Bounds on the magnetization curve of the spin-1/2 Heisenberg antiferromagnet on a modulated body-centred cubic lattice, J = (1, 1/2)

Spins 1/2 sit on an infinite body-centred cubic lattice with a periodic pattern of couplings. Its 3D cell has four sites (A1, A2, B, C), and B(−1,0,0) is B shifted by (−1,0,0) cells. Each cell's 16 bonds form two symmetry classes:
class 1, J₁ = 1: A1–B, A1–B(−1,0,0), A1–B(0,1,0), A1–B(−1,1,0), A2–B, A2–B(−1,0,0), A2–B(0,0,1), A2–B(−1,0,1) (making a connected net)
class 2, J₂ = 1/2: A1–C, A1–C(1,0,0), A1–C(0,0,−1), A1–C(1,0,−1), A2–C, A2–C(1,0,0), A2–C(0,−1,0), A2–C(1,−1,0) (making a connected net)
H = Σ J Sᵢ·Sⱼ − h Σ Sᶻᵢ counts each bond once, with ħ = 1. Bound the ground-state energy per site e at every h ≥ 0, and the field h* at which all spins become polarized.

Decimal bounds and ranges are rounded outwards (lower ends down, upper ends up). Gaps come from the rounded bounds.

Let c₁, c₂ be the mean of ⟨S·S⟩ over each class, and m that of ⟨Sᶻ⟩, which by site letter is m = (1/2)m(A) + (1/4)m(B) + (1/4)m(C). Then e = 2c₁ + c₂ − hm. A piece with total spin T has Tᶻ ≤ T, so any rising line under its levels, plotted against T, is an operator inequality in Tᶻ. Averaged over the piece's symmetry copies, it holds for these means in any state. S₁, S₂, … are a piece's spins as listed, and a sum of spins shares its letter with its quantum number.

The bond A1–B has levels −3/4, 1/4 at T = 0, 1, so c₁ ≥ max[−3/4, m(A) + m(B) − 3/4].
The bond A1–C likewise gives c₂ ≥ max[−3/4, m(A) + m(C) − 3/4].
(a) On the eight-arm star {B, A1, A2, A1(1,0,0), A1(0,−1,0), A2(1,0,0), A2(0,0,−1), A1(1,−1,0), A2(1,0,−1)}, K = S₂+…+S₉ and T = S₁+K give S₁·K = (1/2)T(T+1) − (1/2)K(K+1) − 3/8. Its lowest level for each T is −1, −3/2, −2, −5/2, 2 at T = 1/2, 3/2, 5/2, 7/2, 9/2, and Tᶻ averages to 8m(A) + m(B). So
  8c₁ ≥ max[−5/2, 36m(A) + (9/2)m(B) − 73/4].
(b) The eight-arm star {A1, B, C, B(−1,0,0), B(0,1,0), C(1,0,0), C(0,0,−1), B(−1,1,0), C(1,0,−1)} has the levels of (a), and Tᶻ averages to m(A) + 4m(B) + 4m(C). So
  4c₁ + 4c₂ ≥ max[−5/2, (9/2)m(A) + 18m(B) + 18m(C) − 73/4].
(c) On the complete bipartite graph of 2 + 4 sites {B, B(1,0,0), A1(1,0,0), A2(1,0,0), A1(1,−1,0), A2(1,0,−1)}, K = S₁+S₂, L = S₃+S₄+S₅+S₆ and T = K+L give K·L = (1/2)T(T+1) − (1/2)L(L+1) − (1/2)K(K+1). Its lowest level for each T is −2, −3, −1, 2 at T = 0, 1, 2, 3, and Tᶻ averages to 4m(A) + 2m(B). So
  8c₁ ≥ max[−3, 8m(A) + 4m(B) − 5, 12m(A) + 6m(B) − 7].
(d) On the complete bipartite graph of 2 + 3 sites {A1, A2, B, C, C(1,0,0)}, K = S₁+S₂, L = S₃+S₄+S₅ and T = K+L give K·L = (1/2)T(T+1) − (1/2)L(L+1) − (1/2)K(K+1). Its lowest level for each T is −5/2, −1, 3/2 at T = 1/2, 3/2, 5/2, and Tᶻ averages to 2m(A) + m(B) + 2m(C). So
  2c₁ + 4c₂ ≥ max[−5/2, 3m(A) + (3/2)m(B) + 3m(C) − 13/4, 5m(A) + (5/2)m(B) + 5m(C) − 19/4].

Minimizing e under these, with c₁ ≤ 1/4, c₂ ≤ 1/4, |m(A)| ≤ 1/2, |m(B)| ≤ 1/2 and |m(C)| ≤ 1/2, gives a broken line:
h | optimal c₁, c₂ | optimal m(A), m(B), m(C) | e ≥
0 to 3 | −5/16, −5/16 | 7/24, 1/24, 7/48 | −15/16 − (37/192)h
3 to 5 | −5/16, −3/32 | 7/32, 3/16, 7/16 | −23/32 − (17/64)h
5 to 11/2 | −5/16, −1/64 | 15/64, 5/32, 1/2 | −41/64 − (9/32)h
11/2 to 7 | −1/8, 1/8 | 3/8, 1/4, 1/2 | −1/8 − (3/8)h
above 7 | 1/4, 1/4 | 1/2, 1/2, 1/2 | 3/4 − (1/2)h
As e is concave in h, and its slope is at least −1/2, only the corners need proof, each by a positive combination of the inequalities:
  h = 0: e = c₁ + (c₁ + c₂) ≥ −5/16 − 5/8 = −15/16
  h = 3: e = (3/4)c₁ + (3/8)(2c₁ − 2m(A) − m(B)) + (1/8)(4c₁ + 8c₂ − 6m(A) − 3m(B) − 6m(C)) ≥ −15/64 − 15/32 − 13/16 = −97/64
  h = 5: e = (1/4)c₁ + (5/8)(2c₁ − 2m(A) − m(B)) + (1/8)(4c₁ + 8c₂ − 10m(A) − 5m(B) − 10m(C)) ≥ −5/64 − 25/32 − 19/16 = −131/64
  h = 11/2: e = (1/8)(−m(C)) + (3/4)(2c₁ − 2m(A) − m(B)) + (1/8)(4c₁ + 8c₂ − 10m(A) − 5m(B) − 10m(C)) ≥ −1/16 − 15/16 − 19/16 = −35/16
  h = 7: e = (3/4)(−m(C)) + (c₁ − m(A) − m(B)) + (c₂ − m(A) − m(C)) + (1/4)(4c₁ − 6m(A) − 3m(B)) ≥ −3/8 − 3/4 − 3/4 − 7/8 = −11/4

Trial states give upper bounds. In the cone state the spins have azimuth 0° at A1, 0° at A2, 180° at B, 180° at C in every cell, and one polar angle θ. So e ≤ −(3/4) sin²θ + (3/4) cos²θ − (1/2)h cos θ, which is least at cos θ = (1/6)h, up to 1.
State 1 has A1 and A2 down and the rest up: c₁ = −1/4, c₂ = −1/4 and m = 0, so e ≤ −3/4.
State 2 has all spins up: c₁ = 1/4, c₂ = 1/4 and m = 1/2, so e ≤ 3/4 − (1/2)h.

The pieces are added one at a time below. Gaps are relative to 0.750, the size of the trial energy at h = 0. The last column is what the inequalities allow once e is at most the trial energy, before that is rounded.
h | e ≥ from bonds | with (a) | with (b) | with (c) | with (d) | e ≤ | gap | m over its saturated value
0 | −2.250 | −1.375 | −0.938 | −0.938 | −0.938 | −0.750 (state 1) | 25% | ≤ 0.52
1 | −2.250 | −1.485 | −1.157 | −1.157 | −1.131 | −0.791 (cone) | 45% | ≤ 0.63
2 | −2.250 | −1.594 | −1.375 | −1.375 | −1.323 | −0.916 (cone) | 54% | ≤ 0.73
3 | −2.250 | −1.704 | −1.594 | −1.594 | −1.516 | −1.125 (cone) | 52% | 0.12 to 0.82
4 | −2.250 | −1.813 | −1.813 | −1.813 | −1.782 | −1.416 (cone) | 49% | 0.23 to 0.89
5 | −2.500 | −2.157 | −2.157 | −2.094 | −2.047 | −1.791 (cone) | 34% | 0.34 to 0.96
6 | −2.750 | −2.500 | −2.500 | −2.375 | −2.375 | −2.250 (state 2) | 17% | 0.48 to 1.00

Above h = 7 the lower bound equals the polarized state's energy, so h* ≤ 7. The cone is lower than that state up to h = 6. Small tilts εu, with u = −2, −2, 3, 1 on A1, A2, B, C, do better. As Σ(uᵢ − uⱼ)² is 200 and 72 by class, they change a cell's energy by ε²/2 times hΣSᵢuᵢ² − ΣJSᵢSⱼ(uᵢ − uⱼ)² = 9h − 59, which is negative for h < 59/9. So 6.555 ≤ h* ≤ 7.000.